Building the Kantorovich potential of five electrons on 9 sites of a square lattice

A finite lattice model has five electrons, at most one per site. The sites are A (1,0), B (1,1), C (3,1), D (0,2), E (2,2), F (0,3), G (1,3), H (2,3), J (1,4):

    A
    B   C
  D   E
  F G H
    J

The Coulomb pair energy 60/r is rounded to w = 60, 42, 30, 27, 21, 20, 19, 17, 15 at squared distances r² = 1, 2, 4, 5, 8, 9, 10, 13, 16. The mean occupations are ρ = A 0.3, B 0.65, C 0.35, D 0.65, E 0.75, F 0.55, G 0.7, H 0.65, J 0.4. A plan is a mixture of configurations (lists of occupied sites) with these means, and V is the least mean repulsion of any plan. No quantum state with these occupations has less.

The pair energies are
   B  C  D  E  F  G  H  J
A 60 27 27 27 19 20 19 15
B    30 42 42 27 30 27 20
C       19 42 17 21 27 17
D          30 60 42 27 27
E             27 42 60 27
F                60 30 42
G                   60 60
H                      42

Given any potential u on the sites, call a configuration's repulsion minus its sum of u its net energy. If c is the lowest of the 126 net energies, averaging gives V ≥ c + Σ u_i ρ_i. Start from the potential of ρ less the one unit of charge nearest the site (its own first), rounded: u = A 89, B 129, C 93, D 134, E 149, F 140, G 170, H 150, J 118. The lowest is BCFGH, with c = 329 − 129 − 93 − 140 − 170 − 150 = −353, so V ≥ −353 + 682.65 = 329.65.

If every lowest configuration has at most k electrons in a set S, but ρ(S) > k, raising u on S by δ gains δ(ρ(S) − k), until a fuller configuration ties. Each step scans many sets for an S with a large gain. It lists the configurations that are lowest, then one that ties with them soonest and its present net energy. A site written twice counts double, and is raised by 2δ.
1. S = E has ρ = 0.75 but gets none from BCFGH. ADEGJ has 1 there, at 317 − 89 − 134 − 149 − 170 − 118 = −343, so δ = 10. Now u = (89, 129, 93, 134, 159, 140, 170, 150, 118), c = −353, V ≥ 337.15.
2. S = DEFGH has ρ = 3.3 but gets 3 from ADEGJ, BCEFG, BCFGH. ADEGH has 4 there, at 354 − 89 − 134 − 159 − 170 − 150 = −348, so δ = 5. Now u = (89, 129, 93, 139, 164, 145, 175, 155, 118), c = −368, V ≥ 338.65.
3. S = BD has ρ = 1.3 but gets 1 from ADEGH, ADEGJ, BCEFG, BCFGH. BCDGH has 2 there, at 325 − 129 − 93 − 139 − 175 − 155 = −366, so δ = 2. Now u = (89, 131, 93, 141, 164, 145, 175, 155, 118), c = −370, V ≥ 339.25.
4. S = DF has ρ = 1.2 but gets 1 from ADEGH, ADEGJ, BCDGH, BCEFG, BCFGH. ADEFH has 2 there, at 326 − 89 − 141 − 164 − 145 − 155 = −368, so δ = 2. Now u = (89, 131, 93, 143, 164, 147, 175, 155, 118), c = −372, V ≥ 339.65.
5. S = BDEFGHJ has ρ = 4.35 but gets 4 from ADEFH, ADEGH, ADEGJ, BCDGH, BCEFG, BCFGH. BEFHJ has 5 there, at 344 − 131 − 164 − 147 − 155 − 118 = −371, so δ = 1. Now u = (89, 132, 93, 144, 165, 148, 176, 156, 119), c = −376, V ≥ 340.
6. S = CDEFGHJ has ρ = 4.05 but gets 4 from ADEFH, ADEGH, ADEGJ, BCDGH, BCEFG, BCFGH, BEFHJ. CDEGJ has 5 there, at 327 − 93 − 144 − 165 − 176 − 119 = −370, so δ = 6. Now u = (89, 132, 99, 150, 171, 154, 182, 162, 125), c = −400, V ≥ 340.3.
7. S = BDE has ρ = 2.05 but gets at most 2 from ADEFH, ADEGH, ADEGJ, BCDGH, BCEFG, BCFGH, BEFHJ, CDEGJ. BDEGJ has 3 there, at 362 − 132 − 150 − 171 − 182 − 125 = −398, so δ = 2. Now u = (89, 134, 99, 152, 173, 154, 182, 162, 125), c = −404, V ≥ 340.4.
8. S = DFFGGHJ has ρ = 4.2 but gets 4 from ADEFH, ADEGH, ADEGJ, BCDGH, BCEFG, BDEGJ, BEFHJ, CDEGJ. BCFGH has 5 there, at 329 − 134 − 99 − 154 − 182 − 162 = −402, so δ = 2. Now u = (89, 134, 99, 154, 173, 158, 186, 164, 127), c = −412, V ≥ 340.8.

The lowest configurations can now be mixed into ρ, and such a plan attains the bound:
probability | configuration | repulsion | sum of u
0.25 | BDEGJ | 42 + 42 + 30 + 20 + 30 + 42 + 27 + 42 + 27 + 60 = 362 | 774
0.2 | ADEFH | 27 + 27 + 19 + 19 + 30 + 60 + 27 + 27 + 60 + 30 = 326 | 738
0.2 | BCFGH | 30 + 27 + 30 + 27 + 17 + 21 + 27 + 60 + 30 + 60 = 329 | 741
0.1 | ADEGH | 27 + 27 + 20 + 19 + 30 + 42 + 27 + 42 + 60 + 60 = 354 | 766
0.1 | BEFHJ | 42 + 27 + 27 + 20 + 27 + 60 + 27 + 30 + 42 + 42 = 344 | 756
0.05 | BCDGH | 30 + 42 + 30 + 27 + 19 + 21 + 27 + 42 + 27 + 60 = 325 | 737
0.05 | BCEFG | 30 + 42 + 27 + 30 + 42 + 17 + 21 + 27 + 42 + 60 = 338 | 750
0.05 | CDEGJ | 19 + 42 + 21 + 17 + 30 + 42 + 27 + 42 + 27 + 60 = 327 | 739
Hence V = 0.25·362 + 0.2·326 + 0.2·329 + 0.1·354 + 0.1·344 + 0.05·325 + 0.05·338 + 0.05·327 = 340.8, which is 57.39 below the mean field, Σ_{i<j} w_ij ρ_i ρ_j ≈ 398.19. Relative to that 57.39, the gap was 19% initially, 3.7% after step 2, 2.0% after step 4, 0.87% after step 6 and 0.70% after step 7.